Where Temple's bound loses for ¹Σ⁺, ³Σ⁺ and ³Π in CB⁹⁺ at R = 1.25 bohr

Two electrons move in the continuum around fixed nuclei: C and B are a distance R apart, where R = 1.25. In atomic units Ĥ = h₁ + h₂ + 1/r₁₂, with h = −∇²/2 − 6/r_C − 5/r_B. Energies omit the nuclear repulsion, 30/1.25 = 24. The point group is C∞v, of whose rotations about the z axis only multiples of 45° are used to sort the states. In each of the sectors ¹Σ⁺ (totally symmetric), ³Σ⁺ and ³Π (transforming like x), the levels are E₀ ≤ E₁ ≤ …, with each multiplet counted once. How is a trial function's residual spread over kinetic energy, and what does weighting it gain?

Bounds are rounded outwards (lower ones and ρ down, upper ones up), and gaps and percentages come from the printed numbers. Gaps, w and w·m are rounded up, and shares of ‖r‖² down.

Certified lower bounds on the levels of h include −22.026 (1σ), −17.359 (2σ), −9.390 (3σ), −8.545 (1π), −7.416 (4σ), −6.739 (2π) and −4.543 (3π). Their sums bound the levels of Ĥ, as the repulsion is positive. Bazley's projection, 1/r₁₂ ≥ (Q r₁₂ Q)⁻¹ with Q spanned by the pairs of 39 orbitals, restores part of it:

sector | some low configurations without repulsion | Bazley's E₀ ≥ | Bazley's E₁ ≥
¹Σ⁺ | (1σ)² −44.052, 1σ 2σ −39.385, (2σ)² −34.718 | −40.838 | −38.540
³Σ⁺ | 1σ 2σ −39.385, 1σ 3σ −31.416, 1σ 4σ −29.442 | −38.561 | −30.141
³Π | 1σ 1π −30.571, 1σ 2π −28.765, 1σ 3π −26.569 | −29.403 | −27.804

For a normalized ψ of K symmetrized correlated Gaussians, λ = ⟨Ĥ⟩ is an upper bound and r = (Ĥ − λ)ψ is the residual. If λ < ρ ≤ E₁, then (Ĥ − E₀)(Ĥ − ρ) ≥ 0, which gives Temple's E₀ ≥ λ − ‖r‖²/(ρ − λ). Even with half its kinetic energy, h is certified to stay above −46. So with T the electrons' kinetic energy and any s > 0, Ĥ + c ≥ (T + s)/2 for c = 92 + s/2. Dividing the product by Ĥ + c discounts the residual's short wavelengths, and gives the weighted bound E₀ ≥ λ − μ(ρ + c)/(ρ − λ) for a certified μ ≥ 2⟨r|(T + s)⁻¹|r⟩. Both norms are rounded up far enough to cover the rounding of λ.

Both norms come from m(t) = ⟨r|exp(−tT)|r⟩, in which kinetic energies above about 1/t are damped: ‖r‖² = m(0), and μ must be at least 2∫exp(−st)m(t)dt over t > 0. That integrand is convex, so trapezoids overestimate it, and any μ ≥ Σ w·m will do. The weight w is exp(−st) times the lengths of the intervals beside t, with 2/s for the unbounded one. Each sector's first table has m for several bases, and that sum for the largest, all rounded up. Its second compares some smaller bases' gaps with their error, estimated by the height δ of their λ above the best one.

¹Σ⁺ has ρ = −38.54, s = 20 and c = 102:

t | m, K = 8 | m, K = 32 | m, K = 128 | w | w·m
0 | 150 | 49.7 | 7.54 | 2.00×10⁻⁷ | 1.51×10⁻⁶
2×10⁻⁷ | not computed | not computed | 0.543 | 1.00×10⁻⁶ | 5.43×10⁻⁷
1×10⁻⁶ | not computed | not computed | 0.163 | 4.80×10⁻⁶ | 7.83×10⁻⁷
5×10⁻⁶ | not computed | 6.83 | 0.0437 | 1.90×10⁻⁵ | 8.31×10⁻⁷
2×10⁻⁵ | 39.9 | 2.83 | 0.0142 | 9.50×10⁻⁵ | 1.35×10⁻⁶
0.0001 | 13.2 | 0.996 | 0.00354 | 0.000480 | 1.70×10⁻⁶
0.0005 | 4.66 | 0.240 | 0.000901 | 0.00189 | 1.71×10⁻⁶
0.002 | 1.63 | 0.0634 | 0.000242 | 0.00913 | 2.21×10⁻⁶
0.01 | 0.304 | 0.0103 | 3.59×10⁻⁵ | 0.0393 | 1.42×10⁻⁶
0.05 | 0.0490 | 0.00144 | 3.45×10⁻⁶ | 0.0516 | 1.79×10⁻⁷

The sum is at most 1.23×10⁻⁵. With μ = 1.23×10⁻⁵ and λ = −40.478651 the gap is 1.23×10⁻⁵·63.46/1.938651 ≤ 0.000403, against Temple's 7.54/1.938651 ≤ 3.89. So E₀ ∈ [−40.479054, −40.478651].

K | λ | δ | ‖r‖² | μ | Temple gap/δ | weighted gap/δ
2 | −39.688 | 0.791 | 630 | 1.64 | 694 | 115
4 | −40.264 | 0.215 | 434 | 0.443 | 1171 | 76
8 | −40.438 | 0.0407 | 150 | 0.0513 | 1942 | 42
16 | −40.467 | 0.0117 | 131 | 0.0248 | 5810 | 70
32 | −40.4776 | 0.00105 | 49.7 | 0.00264 | 24429 | 82

³Σ⁺ has ρ = −30.15, s = 20 and c = 102:

t | m, K = 16 | m, K = 64 | m, K = 256 | w | w·m
0 | 130 | 19.0 | 4.61 | 5.00×10⁻⁸ | 2.31×10⁻⁷
5×10⁻⁸ | not computed | not computed | 0.598 | 2.00×10⁻⁷ | 1.20×10⁻⁷
2×10⁻⁷ | not computed | not computed | 0.0932 | 9.50×10⁻⁷ | 8.86×10⁻⁸
1×10⁻⁶ | not computed | 2.90 | 0.0152 | 4.80×10⁻⁶ | 7.30×10⁻⁸
5×10⁻⁶ | not computed | 0.787 | 0.00603 | 1.90×10⁻⁵ | 1.15×10⁻⁷
2×10⁻⁵ | 37.0 | 0.265 | 0.00313 | 9.50×10⁻⁵ | 2.98×10⁻⁷
0.0001 | 8.92 | 0.0727 | 0.00116 | 0.000480 | 5.57×10⁻⁷
0.0005 | 1.83 | 0.0172 | 0.000314 | 0.00189 | 5.94×10⁻⁷
0.002 | 0.462 | 0.00443 | 8.45×10⁻⁵ | 0.00913 | 7.72×10⁻⁷
0.01 | 0.126 | 0.000824 | 1.20×10⁻⁵ | 0.0393 | 4.72×10⁻⁷
0.05 | 0.0338 | 9.30×10⁻⁵ | 8.68×10⁻⁷ | 0.0516 | 4.48×10⁻⁸

The sum is at most 3.37×10⁻⁶. With μ = 3.37×10⁻⁶ and λ = −38.5455303 the gap is 3.37×10⁻⁶·71.85/8.3955303 ≤ 0.0000289, against Temple's 4.61/8.3955303 ≤ 0.550. So E₀ ∈ [−38.5455592, −38.5455303].

K | λ | δ | ‖r‖² | μ | Temple gap/δ | weighted gap/δ
2 | −36.134 | 2.41 | 551 | 3.61 | 38 | 18
4 | −37.943 | 0.603 | 443 | 1.09 | 94 | 17
8 | −38.440 | 0.106 | 267 | 0.213 | 304 | 17
16 | −38.533 | 0.0125 | 130 | 0.0249 | 1241 | 17
32 | −38.5443 | 0.00123 | 51.4 | 0.00297 | 4978 | 21

³Π has ρ = −27.804, s = 20 and c = 102 (its Gaussians also reach ³Φ, which Bazley's bound puts above −24.856):

t | m, K = 16 | m, K = 64 | m, K = 256 | w | w·m
0 | 86.6 | 19.1 | 7.89 | 1.00×10⁻⁶ | 7.89×10⁻⁶
1×10⁻⁶ | not computed | not computed | 0.359 | 5.00×10⁻⁶ | 1.80×10⁻⁶
5×10⁻⁶ | not computed | 1.92 | 0.102 | 1.90×10⁻⁵ | 1.94×10⁻⁶
2×10⁻⁵ | 24.4 | 0.719 | 0.0429 | 9.50×10⁻⁵ | 4.08×10⁻⁶
0.0001 | 8.08 | 0.201 | 0.0184 | 0.000480 | 8.84×10⁻⁶
0.0005 | 2.75 | 0.0620 | 0.00709 | 0.00189 | 1.35×10⁻⁵
0.002 | 0.927 | 0.0208 | 0.00254 | 0.00913 | 2.32×10⁻⁵
0.01 | 0.234 | 0.00503 | 0.000564 | 0.0393 | 2.22×10⁻⁵
0.05 | 0.0404 | 0.000636 | 7.42×10⁻⁵ | 0.0516 | 3.83×10⁻⁶

The sum is at most 8.73×10⁻⁵. With μ = 8.73×10⁻⁵ and λ = −29.37368 the gap is 8.73×10⁻⁵·74.196/1.56968 ≤ 0.00413, against Temple's 7.89/1.56968 ≤ 5.03. So E₀ ∈ [−29.37781, −29.37368].

K | λ | δ | ‖r‖² | μ | Temple gap/δ | weighted gap/δ
2 | −28.431 | 0.943 | 369 | 1.31 | 624 | 164
4 | −28.989 | 0.385 | 266 | 0.416 | 583 | 68
8 | −29.272 | 0.102 | 167 | 0.157 | 1115 | 78
16 | −29.355 | 0.0187 | 86.6 | 0.0330 | 2986 | 84

At most 2.72 m(t) of ‖r‖² can lie at kinetic energies T < 1/t, so the rest lies higher. That share is shown for the largest basis, using a lower bound on its ‖r‖². The table also gives the factors by which the error and the two norms fall as K grows, and the enclosure's width relative to the ionization energy (the ion's ground energy, from a separate trial function, less this level's upper bound: −22.022 + 40.478 = 18.456 for ¹Σ⁺, −22.022 + 38.545 = 16.523 for ³Σ⁺, −22.022 + 29.373 = 7.351 for ³Π).

sector | share of ‖r‖² | K | δ falls by | μ by | ‖r‖² by | width | seconds for the largest basis
¹Σ⁺ | 1 − 2.72·0.543/7.53 ≥ 80% at T > 5000000 | 8 → 32 | 39 | 19 | 3.0 | 0.0022% | 13
³Σ⁺ | 1 − 2.72·0.0932/4.60 ≥ 94% at T > 5000000 | 8 → 32 | 86 | 72 | 5.2 | 0.00017% | 44
³Π | 1 − 2.72·0.359/7.87 ≥ 87% at T > 1000000 | 4 → 16 | 21 | 13 | 3.1 | 0.056% | 38